Concavity in a coupling for the quantum Fredrickson–Andersen model on a star with three arms

The bonds ⟨ij⟩ are 1–2, 1–3, 1–4. Each site is 0 or 1 (excited, at energy δ), and at least one is excited. A site flips with amplitude −g times its number of excited neighbours. Bound the lowest eigenvalue E(δ) over the whole range given, and at its midpoint the ground-state mean O of dH/dδ, which is the number of excited sites.
  (a) g = 3; 1 ≤ δ ≤ 7
  (b) g = 3 on site 1 and 1 elsewhere; −6 ≤ δ ≤ −2
  (c) g = 3 on site 1 and 1 elsewhere; 10 ≤ δ ≤ 14
  (d) g = 2 on site 1 and 1 elsewhere; 2 ≤ δ ≤ 6

Bounds are rounded outwards (lower ones down, upper ones up). Percentages come from the rounded numbers as printed.

(a) No off-diagonal element is positive, so by Perron–Frobenius some ground state is nonnegative and has every symmetry. Up to the site permutations (2 3 4) and (2 3), the amplitudes (with their weights) are ψ₁ on 1000 (1), ψ₂ on 0100 (3), ψ₃ on 1100 (3), ψ₄ on 0110 (3), ψ₅ on 1110 (3), ψ₆ on 0111 (1), ψ₇ on 1111 (1). The weight w counts the configurations that share an amplitude. H is symmetric for the squared norm Σ wψ², and ⟨H⟩ = Σ wψ(Hψ)/Σ wψ². On the amplitudes, H acts as
  (Hψ)₁ = δψ₁ − 9ψ₃
  (Hψ)₂ = δψ₂ − 3ψ₃
  (Hψ)₃ = −3ψ₁ − 3ψ₂ + 2δψ₃ − 6ψ₅
  (Hψ)₄ = 2δψ₄ − 6ψ₅
  (Hψ)₅ = −6ψ₃ − 6ψ₄ + 3δψ₅ − 3ψ₇
  (Hψ)₆ = 3δψ₆ − 9ψ₇
  (Hψ)₇ = −9ψ₅ − 9ψ₆ + 4δψ₇

For any positive ψ, the lowest level is a weighted average of the entry-by-entry ratios Hψ/ψ, as the overlap of ψ with that nonnegative ground state shows. So the least ratio is a lower bound (Barta). Barta's bound at the two ends:
  at δ = 1, ψ = (23, 8, 26, 18, 33, 34, 46) gives Hψ = (−211, −70, −239, −162, −303, −312, −419) and E ≥ −239/26 ≥ −9.20
  at δ = 7, ψ = (51, 17, 24, 6, 11, 3, 5) gives Hψ = (141, 47, 66, 18, 36, 18, 14) and E ≥ 11/4 = 2.75
A minimum of linear functions is concave, so in between E lies above the chord through these bounds: E ≥ −11.191 + 1.991δ, with its left end kept and its slope rounded down.

The trial state (15, 5, 10, 4, 7, 3, 5) gives
  E ≤ [−1350 − 450 − 3060 − 504 − 2079 − 135 − 450 + (225 + 75 + 600 + 96 + 441 + 27 + 100)δ]/(225 + 75 + 300 + 48 + 147 + 9 + 25) = (−8028 + 1564δ)/829,
so −3.227 ≤ E(4) ≤ −2.13. The midpoint's ground state is a trial state at both ends, so E(midpoint ± s) ≤ E(midpoint) ± sO. Thus (2.75 + 2.13)/3 ≤ O ≤ (−2.13 + 9.2)/3, or 1.626 ≤ O ≤ 2.357. Numerically (uncertified) E(4) ≈ −2.141 and O ≈ 1.916, so the range is 38% of |O|.

(b) Now
  (Hψ)₁ = δψ₁ − 3ψ₃
  (Hψ)₂ = δψ₂ − 3ψ₃
  (Hψ)₃ = −ψ₁ − 3ψ₂ + 2δψ₃ − 2ψ₅
  (Hψ)₄ = 2δψ₄ − 6ψ₅
  (Hψ)₅ = −2ψ₃ − 6ψ₄ + 3δψ₅ − ψ₇
  (Hψ)₆ = 3δψ₆ − 9ψ₇
  (Hψ)₇ = −3ψ₅ − 9ψ₆ + 4δψ₇

Barta's bound at the two ends:
  at δ = −6, ψ = (1, 1, 1, 2, 5, 34, 48) gives Hψ = (−9, −9, −26, −54, −152, −1044, −1473) and E ≥ −522/17 ≥ −30.71
  at δ = −2, ψ = (1, 1, 2, 3, 6, 34, 39) gives Hψ = (−8, −8, −24, −48, −97, −555, −636) and E ≥ −555/34 ≥ −16.33
The chord gives E ≥ −9.14 + 3.595δ.

The trial state (0, 0, 0, 1, 2, 12, 15) gives
  E ≤ [−36 − 126 − 1620 − 1710 + (6 + 36 + 432 + 900)δ]/(3 + 12 + 144 + 225) = (−3492 + 1374δ)/384,
so −23.520 ≤ E(−4) ≤ −23.4. The ends then give (−16.33 + 23.4)/2 ≤ O ≤ (−23.4 + 30.71)/2, or 3.535 ≤ O ≤ 3.655. Numerically E(−4) ≈ −23.428 and O ≈ 3.597, so the range is 3.3% of |O|.

(c) Now
  (Hψ)₁ = δψ₁ − 3ψ₃
  (Hψ)₂ = δψ₂ − 3ψ₃
  (Hψ)₃ = −ψ₁ − 3ψ₂ + 2δψ₃ − 2ψ₅
  (Hψ)₄ = 2δψ₄ − 6ψ₅
  (Hψ)₅ = −2ψ₃ − 6ψ₄ + 3δψ₅ − ψ₇
  (Hψ)₆ = 3δψ₆ − 9ψ₇
  (Hψ)₇ = −3ψ₅ − 9ψ₆ + 4δψ₇

Barta's bound at the two ends:
  at δ = 10, ψ = (54, 54, 20, 2, 3, 1, 1) gives Hψ = (480, 480, 178, 22, 37, 21, 22) and E ≥ 80/9 ≥ 8.88
  at δ = 14, ψ = (29, 29, 8, 1, 1, 1, 1) gives Hψ = (382, 382, 106, 22, 19, 33, 44) and E ≥ 382/29 ≥ 13.17
The chord gives E ≥ −1.845 + 1.0725δ.

The trial state (13, 13, 4, 0, 0, 0, 0) gives
  E ≤ [−156 − 468 − 624 + (169 + 507 + 96)δ]/(169 + 507 + 48) = (−1248 + 772δ)/724,
so 11.025 ≤ E(12) ≤ 11.08. The ends then give (13.17 − 11.08)/2 ≤ O ≤ (11.08 − 8.88)/2, or 1.045 ≤ O ≤ 1.100. Numerically E(12) ≈ 11.060 and O ≈ 1.070, so the range is 5.1% of |O|.

(d) Now
  (Hψ)₁ = δψ₁ − 3ψ₃
  (Hψ)₂ = δψ₂ − 2ψ₃
  (Hψ)₃ = −ψ₁ − 2ψ₂ + 2δψ₃ − 2ψ₅
  (Hψ)₄ = 2δψ₄ − 4ψ₅
  (Hψ)₅ = −2ψ₃ − 4ψ₄ + 3δψ₅ − ψ₇
  (Hψ)₆ = 3δψ₆ − 6ψ₇
  (Hψ)₇ = −3ψ₅ − 6ψ₆ + 4δψ₇

Barta's bound at the two ends:
  at δ = 2, ψ = (57, 38, 49, 40, 46, 40, 44) gives Hψ = (−33, −22, −29, −24, −26, −24, −26) and E ≥ −3/5 = −0.6
  at δ = 6, ψ = (54, 36, 19, 3, 4, 1, 1) gives Hψ = (267, 178, 94, 20, 21, 12, 6) and E ≥ 89/18 ≥ 4.94
The chord gives E ≥ −3.37 + 1.385δ.

The trial state (15, 10, 7, 2, 2, 0, 1) gives
  E ≤ [−315 − 420 − 819 − 48 − 138 − 6 + (225 + 300 + 294 + 24 + 36 + 4)δ]/(225 + 300 + 147 + 12 + 12 + 1) = (−1746 + 883δ)/697,
so 2.170 ≤ E(4) ≤ 2.57. The ends then give (4.94 − 2.57)/2 ≤ O ≤ (2.57 + 0.6)/2, or 1.185 ≤ O ≤ 1.585. Numerically E(4) ≈ 2.545 and O ≈ 1.285, so the range is 31% of |O|.